Temple's inequality by Wick ordering in two dimensions

(a) A particle in two dimensions has H = −∇² + V with V = x⁴/10 + y⁴/4 + xy²/5 + x² (ħ²/2m = 1). E₀ is its lowest energy. Enclose E₀ from the mean and variance of H in a Gaussian.
(b) As in (a), with V = x⁴/10 + y⁴/4 + xy²/5 + x² + 4y².

Bounds are rounded outwards (lower ones down, upper ones up), and energy variances are rounded up. Gaps and percentages come from the rounded numbers as printed.

(a) The ground state is unchanged by every reversal of coordinates that keeps V; let E₁ be the next such level. With V₀ = x² + y²/4,
  V − V₀ = (1/10)(x² − 5/4)² + (1/4)(y² + 2x/5 − 1/2)² + (21/100)(x + 5/21)² − 155/672
V₀'s first such excited state is the one that grows as x times its Gaussian, at 1 + 1/2 + 2 = 7/2, so E₁ ≥ 7/2 − 155/672 > 16/5 = ρ. If E₁ ≥ ρ, then (H − E₀)(H − ρ) ≥ 0, so a state of mean energy η < ρ and variance σ² gives Temple's bounds η − σ²/(ρ − η) ≤ E₀ ≤ η.

If a Gaussian φ² gives x the variance α, the Wick powers :x²: = x² − α, :x³: = x³ − 3αx and :x⁴: = x⁴ − 6αx² + 3α² are orthogonal, with ⟨(:xⁿ:)²⟩ = n!αⁿ. Mixed powers are their products. In them, the constant term of Hφ/φ is η and the rest gives σ².

Take φ = e^(−x²/2 − y²/2), with variances (1/2, 1/2). Then
  Hφ/φ = x⁴/10 + y⁴/4 + xy²/5 − y² + 2
    = (1/10):x⁴: + (1/4):y⁴: + (1/5):xy²: + (3/10):x²: − (1/4):y²: + (1/10):x: + 141/80
  σ² = (1/10)²(3/2) + (1/4)²(3/2) + (1/5)²(1/4) + (3/10)²(1/2) + (1/4)²(1/2) + (1/10)²(1/2) ≤ 0.2
with 47% of that from :y⁴:. So η = 141/80 and E₀ ≥ 141/80 − 0.2/(16/5 − 141/80) = 2987/1840 > 1.623.

Take φ = e^(−3x²/5 − y²/2), with variances (5/12, 1/2). Then
  Hφ/φ = x⁴/10 + y⁴/4 + xy²/5 − 11x²/25 − y² + 11/5
    = (1/10):x⁴: + (1/4):y⁴: + (1/5):xy²: − (19/100):x²: − (1/4):y²: + (1/10):x: + 281/160
  σ² = (1/10)²(625/864) + (1/4)²(3/2) + (1/5)²(5/24) + (19/100)²(25/72) + (1/4)²(1/2) + (1/10)²(5/12) ≤ 0.158
with 59% of that from :y⁴:. So η = 281/160 and E₀ ≥ 281/160 − 0.158/(16/5 − 281/160) > 1.646.

So 1.646 ≤ E₀ ≤ 1.757, a gap of 6.4% of the zero-point energy. Numerically (uncertified) E₀ ≈ 1.7290. On the same scale the lower bounds 1.623 and 1.646 miss it by 6.1% and 4.8%, and the upper bounds 1.763 and 1.757 by 2.0% and 1.6%.

(b) With V₀ = x² + 4y²,
  V − V₀ = (1/10)(x² − 5/4)² + (1/4)(y² + 2x/5)² + 21x²/100 − 5/32
V₀'s first such excited state is the one that grows as x times its Gaussian, at 1 + 2 + 2 = 5, so E₁ ≥ 5 − 5/32 > 24/5 = ρ.

Take φ = e^(−x²/2 − y²), with variances (1/2, 1/4). Then
  Hφ/φ = x⁴/10 + y⁴/4 + xy²/5 + 3
    = (1/10):x⁴: + (1/4):y⁴: + (1/5):xy²: + (3/10):x²: + (3/8):y²: + (1/20):x: + 999/320
  σ² = (1/10)²(3/2) + (1/4)²(3/32) + (1/5)²(1/16) + (3/10)²(1/2) + (3/8)²(1/8) + (1/20)²(1/2) ≤ 0.0872
with 52% of that from :x²:. So η = 999/320 and E₀ ≥ 999/320 − 0.0872/(24/5 − 999/320) > 3.069.

So 3.069 ≤ E₀ ≤ 3.122, a gap of 1.7% of the zero-point energy. Numerically (uncertified) E₀ ≈ 3.1092. On the same scale the lower bound misses it by 1.3%, and the upper by 0.41%.